Using the spin of an open shell in a 2-RDM bound: 4 electrons in 5 orbitals of BeAl⁻ at 3.55 Å

BeAl⁻, with its nuclei 3.55 Å apart along z. We keep 4 electrons in 5 localized ROHF/cc-pVDZ orbitals of the triplet, and freeze the other 14. Filled in the mean field: 1 = s(Be). Half filled: 2 = px(Al), 3 = py(Al). Empty: 4 = px(Be), 5 = py(Be).

H = Σ h_pq E_pq + ½ Σ (pq|rs)(E_pq E_rs − δ_qr E_ps), where E_pq = a_p†a_q + b_p†b_q, and a and b annihilate up and down electrons. Our bounds are for this finite model, defined by these rounded integrals, with h_pq = h_qp, (pq|rs) = (qp|rs) = (rs|pq) and all others zero. All energies are in millihartree.
h11 = −794, h22 = −509, h33 = −509, h44 = −637, h55 = −637, h24 = −47, h35 = −47
(11|11) = 337, (11|22) = 145, (11|33) = 145, (11|44) = 325, (11|55) = 325, (22|22) = 248, (22|33) = 222, (22|44) = 157, (22|55) = 151, (33|33) = 248, (33|44) = 151, (33|55) = 157, (44|44) = 340, (44|55) = 306, (55|55) = 340
(12|12) = 4, (13|13) = 4, (14|14) = 67, (15|15) = 67, (23|23) = 13, (24|24) = 20, (25|25) = 2, (34|34) = 2, (35|35) = 20, (45|45) = 17
(11|24) = 41, (11|35) = 41, (22|24) = −29, (22|35) = −23, (33|24) = −23, (33|35) = −29, (44|24) = 41, (44|35) = 34, (55|24) = 34, (55|35) = 41
(12|14) = 16, (13|15) = 16, (23|25) = −3, (23|34) = −3, (23|45) = 3, (24|35) = 16, (25|34) = 2, (25|45) = 3, (34|45) = 3

How cheaply can we narrow the window on the energy E of the lowest triplet, and how much comes from its spin alone? The variational 2-RDM (two-electron reduced density matrix) lower bound, or bootstrap, is a semidefinite program. Its unknowns are the one- and two-body moments (expectation values), and it minimizes ⟨H⟩ under conditions that the true state meets. The moments that it finds, the minimizer, need not be those of any state. They can be taken real, and averaged over spin rotations and the changes of orbitals' signs that leave H unchanged. For an open shell, averaging over rotations makes the program smaller but the bound weaker. We start with the sum rules ⟨N⟩ = 4, ⟨E_pq N⟩ = 4⟨E_pq⟩ and ⟨S²⟩ = 2, and with ⟨O†O⟩ ≥ 0 for every O that removes two electrons (the P condition), adds two (Q) or moves one (G). Our plan from the start is to take the state with Sz = S in place of the average over rotations. In the first step we compare that with some cheap conditions, and then we set a target for the gap. At each later step we try further conditions, going on to larger ones, up to a limit, if none gains much. We shortlist them by their results, and from that list keep the cheapest that meets the target, or else the cheapest that gains at least three quarters as much as the best.

For orbital 1, say, α1 = a1†a1, β1 = b1†b1, α1′ = 1 − α1, n1 = E11, q1 = n1 − 1, S1 is its spin, and z1 and s1 project on zero and single occupation. A configuration lists the number of electrons in each orbital. The upper bound comes from a trial state, here the lowest triplet eigenvector, at −1514.715. Its main configurations, with their weights rounded down, are 21100 93.1%, 01120 3.1%, 01102 3.1%, 02110 0.28%, 01201 0.28%, 20011 0.08%. Numbers are computed in floating point unless they are called proved. Proved bounds are rounded outwards. Unproved energies and gains can be off by 1 in their last digit, as we round them so that they add up. Working uses the printed numbers, an expectation value given without working uses the unrounded moments, and a 0 may be a small number rounded.

Step 1. P, Q and G give −1522.846, which leaves a gap of 8.131. We show a few of the moments, rounded, in units of 10⁻⁴. We mostly pick ones that differ a lot from the trial state's, or that a test below depends on.
moment | meaning | trial state | minimizer
z1 | s(Be) empty | 680 | 842
S1·S2 | spin correlation of s(Be) and px(Al) | 0 | 390
S1·S3 | spin correlation of s(Be) and py(Al) | 0 | 390
S2·S4 | spin correlation of px(Al) and px(Be) | 0 | −257
S3·S5 | spin correlation of py(Al) and py(Be) | 0 | −257
E42 | an electron from px(Al) to px(Be) | 64 | 768
E53 | an electron from py(Al) to py(Be) | 64 | 768
Against the trial state, the minimizer changes the terms of H that move no electrons by +15.86. Among the others, it saves most on moving an electron from px(Al) to px(Be) (−8.54), then an electron from py(Al) to py(Be) (−8.54), then two electrons from px(Al) and py(Al) to px(Be) and py(Be) (−4.20).

In this step we search separately for inequalities that involve the total spin, and reserve up to two numbered tests for them, even if other kinds of test promise more. To find the other numbered tests, we scan thousands of simple inequalities at the minimizer, and pick a few that it breaks, favouring short ones with a large estimated gain.

(1) While s(Be) holds one electron, the other orbitals have spin ½ or 3/2, to make 1 in all. Then S1·S = ½(S² + S1² − (S − S1)²) is 1 or −½. So S1·S ≤ s1.
⟨S1·S⟩ = ⟨¾ s1 + S1·S2 + S1·S3 + S1·S4 + S1·S5⟩ = ¾(68) + 390 + 390 + 34 + 34 = 899
⟨s1 − S1·S⟩ = 68 − 899 = −831, which is impossible. The trial state gives 0.

(2) Let T = S1 + S4, the spin of s(Be) and px(Be), and R = S − T. They must couple to spin 1, so T·S = ½(S² + T² − R²) is 0 if T² = 0, and otherwise has these ranges: T² = ¾, −½ to 1; T² = 2, −1 to 2. So 4 T² − 3 T·S ≥ 0.
⟨T²⟩ = ⟨¾ s1 + ¾ s4 + 2 S1·S4⟩ = ¾(68) + ¾(257) + 2(34) ≈ 312
⟨T·R⟩ = ⟨S1·S2 + S1·S3 + S1·S5 + S2·S4 + S3·S4 + S4·S5⟩ = 390 + 390 + 34 + (−257) + 23 + 58 = 638
With T·S = T² + T·R, ⟨4 T² − 3 T·S⟩ = ⟨T² − 3 T·R⟩ = 312 − 3(638) = −1602, which is impossible. The trial state gives 0.

(3) An odd number of electrons in py(Al) leaves a net spin. With Y = q3 and T = 2 S1 − S3, Y + 2Tz is odd, so its square is at least 1, and averaging over rotations gives 3Y² + 4T² ≥ 3.
⟨Y²⟩ = ⟨1 − s3⟩ = 10000 − 9523 = 477
⟨T²⟩ = ⟨3 s1 + ¾ s3 − 4 S1·S3⟩ = 3(68) + ¾(9523) − 4(390) ≈ 5786
⟨3Y² + 4T² − 3⟩ = 3(477) + 4(5786) − 30000 = −5425, which is impossible. The trial state gives 0.

Erdahl's T1 condition is ⟨O†O + OO†⟩ ≥ 0 for any sum O of products of three annihilators. The three-body terms cancel. T2 is like T1, but for products of a creator followed by two annihilators. Braces limit O to some orbitals. Three sets in braces give the orbitals for each of O's three factors. Doublet or quartet limits O to that spin.
A condition's cost is its number of Lagrange multipliers: one for an equation or inequality, and r(r + 1)/2 for each spin block with r rows, which makes 1000 for P, Q and G. Its least eigenvalue is that of its matrix at the current minimizer, in the moments' units, with a row for each distinct product of operators. Its gain is the rise in the bound when we add it and solve again.
Instead of averaging over rotations, we can take the member |ψ⟩ of the multiplet with Sz = S. Its up and down moments are then separate unknowns, the sum rules say that N↑ − 3, N↓ − 1 and S₊ = Σ a_p†b_p annihilate it, and each block has one change in Sz instead of one spin.
To search for good orbitals for a type of condition, we estimate the gains of many choices, solve with up to three of the most promising, and list the best. Other candidates may just take the orbitals of a numbered test. In all we solve with 12 conditions, and list 9.
condition | cost | least eigenvalue | gain
(1) alone | 1 | – | 1.158
(3) alone | 1 | – | 0.327
(1) for every choice of orbitals | 5 | – | 1.494
(2) for every choice of orbitals | 10 | – | 0.913
T2 on {1}†{1}{2,3} | 13 | −487 | 0.837
T1 on {1}{2,4}{3,5} | 46 | −305 | 4.358
quartet T2 on {4,5}†{2,4,5}{3,4,5} | 78 | −110 | 0.271
T1 on {1,3,4,5} | 220 | −327 | 1.710
P, Q and G for Sz = S | 2795 | – | 7.603
Taking Sz = S gains most in this table, but we put a low cap on the others' cost. Adding all of T1 instead would gain 6.297 at a cost of 875. As planned, we take Sz = S from now on, and the gap falls to 0.528. We set a target of 0.07.

Step 2.
moment | meaning | trial state | minimizer
n5 | electrons in py(Be) | 661 | 711
s2 | px(Al) singly occupied | 9963 | 9929
α2 − β2 | spin density of px(Al) | 9963 | 9883
α3 − β3 | spin density of py(Al) | 9963 | 9883
E42E53 | electrons from px(Al) to px(Be) and from py(Al) to py(Be) | −286 | −683

(4) This tests the amplitude for moving a pair from s(Be) to py(Be) with the T2 operators u = b1†a3b5, v = a2†a1a4 and w = a5†a1a3, writing (u,v) for ⟨u†v + vu†⟩.
(u,u) = ⟨β1′α3β5 + β1α3′β5′⟩ = ⟨1 − β1′ − α3 − β5 + β1′α3 + β1′β5 + α3β5⟩ = 10000 − 735 − 9939 − 311 + 677 + 311 + 305 = 308
(v,v) = ⟨α1α2′α4 + α1′α2α4′⟩ = ⟨α4 + α1′α2 − α1′α4 − α2α4⟩ = 400 + 675 − 341 − 340 = 394
(w,w) = ⟨α1α3α5′ + α1′α3′α5⟩ = ⟨α3 − α1′α3 + α1′α5 − α3α5⟩ = 9939 − 675 + 341 − 340 = 9265
(u,v) = 0
(u,w) = ⟨−a5†b5†b1a1⟩ = 1684
(v,w) = ⟨a4†a5†a3a2⟩ = −684
For O = 10u − 3v − 2w, (O,O) = 100(308) + 9(394) + 4(9265) − 60(0) − 40(1684) + 12(−684) = −4162, which is impossible. The trial state gives 867. Mixing in 4162/5029 ≈ 83% of the trial state would repair it, so alone it can close at most that much of the gap.

T2′ extends T2 by letting each of its two squares add its own single annihilators, on any of the same orbitals, to O. Spin-resolved P, Q and G count only the part of O|ψ⟩ whose spin equals its Sz = M ≥ 0. With O′ = [S₊, O] and O″ = [S₊, O′], its squared norm is ⟨O†O⟩ − ⟨O′†O′⟩/(2M + 2) + ⟨O″†O″⟩/(2(2M + 2)(2M + 3)).
We solve with 13 conditions, and list 9.
condition | cost | least eigenvalue | gain
(4) alone | 1 | – | 0.179
(4) with any coefficients | 6 | −37 | 0.179
T1 on {1,2,3} | 92 | −3.6 | 0.021
T2 on {1,2} | 116 | 7.3 | 0.000
T1 on {3}{2,3,4}{2,3,5} | 194 | −23 | 0.045
T2′ on {1,2} | 216 | 2.5 | 0.000
spin-resolved P | 435 | −0.92 | 0.001
spin-resolved Q | 435 | −24 | 0.132
spin-resolved G | 1925 | −11 | 0.088
We keep (4) alone, and the gap falls to 0.349.

Step 3.
moment | meaning | trial state | minimizer
n4 | electrons in px(Be) | 661 | 704
s3 | py(Al) singly occupied | 9963 | 9927
α2 − β2 | spin density of px(Al) | 9963 | 9905
α3 − β3 | spin density of py(Al) | 9963 | 9874
E42E53 | electrons from px(Al) to px(Be) and from py(Al) to py(Be) | −286 | −563

(5) This tests the amplitude for moving a pair from s(Be) to px(Be) with the T2 operators u = b1†a2b4, v = a3†a1a5, w = a4†a1a2 and x = β3a1.
(u,u) = ⟨β1′α2β4 + β1α2′β4′⟩ = ⟨1 − β1′ − α2 − β4 + β1′α2 + β1′β4 + α2β4⟩ = 308
(v,v) = ⟨α1α3′α5 + α1′α3α5′⟩ = ⟨α5 + α1′α3 − α1′α5 − α3α5⟩ = 401
(w,w) = ⟨α1α2α4′ + α1′α2′α4⟩ = ⟨α2 − α1′α2 + α1′α4 − α2α4⟩ = 9274
(x,x) = ⟨α1β3 + α1′β3⟩ = ⟨β3⟩ = 59
(u,v) = 0
(u,w) = ⟨−a4†b4†b1a1⟩ = 1689
(u,x) = 0
(v,w) = ⟨a4†a5†a3a2⟩ = −562
(v,x) = ⟨−a5†a3β3⟩ = −8
(w,x) = ⟨−a4†a2β3⟩ = −12
For O = 16u − 4v − 3w − x, (O,O) = 256(308) + 16(401) + 9(9274) + 59 − 128(0) − 96(1689) − 32(0) + 24(−562) + 8(−8) + 6(−12) = −6979, which is impossible. The trial state gives 1073.

We can ask that a few orbitals have a positive reduced density matrix, with only the electron numbers and spins that the other orbitals can complete. Its higher moments are new unknowns, shared with any other condition on those orbitals.
We solve with 14 conditions, and list 10.
condition | cost | least eigenvalue | gain
(5) alone | 1 | – | 0.075
(4) with any coefficients | 6 | −0.02 | 0.000
(5) with any coefficients | 10 | −26 | 0.079
T1 on {1,2,4} | 92 | −4.8 | 0.013
density matrix of {2,3,4} | 109 | – | 0.036
T2 on {3,5}†{3}{2,4} | 176 | −22 | 0.009
T2′ on {1,2} | 216 | 2.1 | 0.000
spin-resolved P | 435 | 0 | 0.000
spin-resolved Q | 435 | −6.9 | 0.002
spin-resolved G | 1925 | −5.2 | 0.033
The last addition has cut the gain of (4) with any coefficients from 0.179 to 0.000. We keep (5) alone, and the gap falls to 0.274.

Step 4.
moment | meaning | trial state | minimizer
s3 | py(Al) singly occupied | 9963 | 9923
α2 − β2 | spin density of px(Al) | 9963 | 9885
α3 − β3 | spin density of py(Al) | 9963 | 9895
E32E43 | electrons from px(Al) to py(Al) and from py(Al) to px(Be) | 31 | −93
E42E53 | electrons from px(Al) to px(Be) and from py(Al) to py(Be) | −286 | −492
Against the trial state, the minimizer changes the terms of H that move no electrons by +0.877. Among the others, it saves most on moving two electrons from px(Al) and py(Al) to px(Be) and py(Be) (−0.581), then an electron from px(Al) to px(Be) (−0.574), then an electron from py(Al) to py(Be) (−0.528).

(6) This tests the amplitude for moving two electrons from px(Al) and py(Al) to px(Be) and py(Be) with the T2 operators u = a4†b2a3, v = a2†b2a3 and w = a2†b2a5.
(u,u) = ⟨β2α3α4′ + β2′α3′α4⟩ = ⟨α4 + β2α3 − β2α4 − α3α4⟩ = 404 + 33 − 52 − 372 = 13
(v,v) = ⟨α2′β2α3 + α2β2′α3′⟩ = ⟨α2 − α2β2 − α2α3 + β2α3⟩ = 9940 − 34 − 9911 + 33 = 28
(w,w) = ⟨α2′β2α5 + α2β2′α5′⟩ = ⟨α2 − α2β2 − α2α5 + β2α5⟩ = 9940 − 34 − 367 + 22 = 9561
(u,v) = ⟨a4†a2 − a4†a2β2 − a4†a2α3⟩ = 82 − 8 − 97 = −23
(u,w) = ⟨−a4†a5†a3a2⟩ = 491
(v,w) = ⟨−a5†a3α2 + a5†a3β2⟩ = −97 + 15 = −82
For O = 20u + 8v − w, (O,O) = 400(13) + 64(28) + 9561 + 320(−23) − 40(491) − 16(−82) = −9135, which is impossible. The trial state gives 1519.

We solve with 12 conditions, and list 9.
condition | cost | least eigenvalue | gain
(6) alone | 1 | – | 0.004
density matrix of {1,2} | 21 | – | 0.000
(6) for every choice of orbitals | 120 | – | 0.042
T2 on {2,4}†{2}{3,5} | 176 | −20 | 0.004
T1 on {1}{2,4}{3,5} | 176 | −36 | 0.162
T2′ on {1,2} | 216 | 4.7 | 0.000
spin-resolved P | 435 | 0 | 0.000
spin-resolved Q | 435 | 0 | 0.000
spin-resolved G | 1925 | −2.7 | 0.038
We keep T1 on {1}{2,4}{3,5}, and the gap falls to 0.112.

Step 5. The unit is now 10⁻⁵.
moment | meaning | trial state | minimizer
α1 − β1 | spin density of s(Be) | 0 | 214
α3 − β3 | spin density of py(Al) | 99629 | 99525
S2·S4 | spin correlation of px(Al) and px(Be) | 0 | −57
S3·S4 | spin correlation of py(Al) and px(Be) | 71 | 10
E42 | an electron from px(Al) to px(Be) | 640 | 712

We solve with 15 conditions, and list 10.
condition | cost | least eigenvalue | gain
density matrix of {3,5} | 21 | – | 0.000
T1 on {2,3,4} | 92 | −4.7 | 0.001
(6) for every choice of orbitals | 120 | – | 0.004
T1 on {2,3}{2,3}{3,4,5} | 162 | −5.2 | 0.002
T2′ on {3,5} | 216 | −0.11 | 0.000
spin-resolved Q | 435 | −49 | 0.031
spin-resolved P | 435 | 0 | 0.000
T1 on {2,4}{3,5}{2,3,4,5} | 440 | −56 | 0.102
T1 on {2,3,4,5} | 620 | −56 | 0.105
spin-resolved G | 1925 | −34 | 0.021
The last addition has raised the gain of spin-resolved Q from 0.000 to 0.031. We keep T1 on {2,4}{3,5}{2,3,4,5}, and the gap falls to 0.010.

That meets the target. All three spin-resolved conditions, in place of our additions, would leave 0.350. Leaving out each addition in turn would lose 0.000, 0.000, 0.055 and 0.102. So T1 on {1}{2,4}{3,5}, the costliest that the target can spare, could now be dropped, which would save 176 and leave a gap of 0.065. For comparison, P, Q and G for Sz = S would leave 0.000 with all of T1 at a cost of 2660, or 0.000 with all of T2′ at a cost of 36960.

For the conditions that we kept, the Lagrange multipliers write H as a constant plus terms with nonnegative expectation values (a sum-of-squares certificate, too long to print). Rounding them and the trial state, checking in exact arithmetic and rounding the result outwards proves −1514.725 ≤ E ≤ −1514.714.
Evaluating the certificate in the trial state shows where the remaining gap is, rounded so as to add up: 0.007 in P, 0.001 in G, 0.001 in T1 on {1}{2,4}{3,5} and 0.001 in T1 on {2,4}{3,5}{2,3,4,5}. The other conditions have under 0.001 each.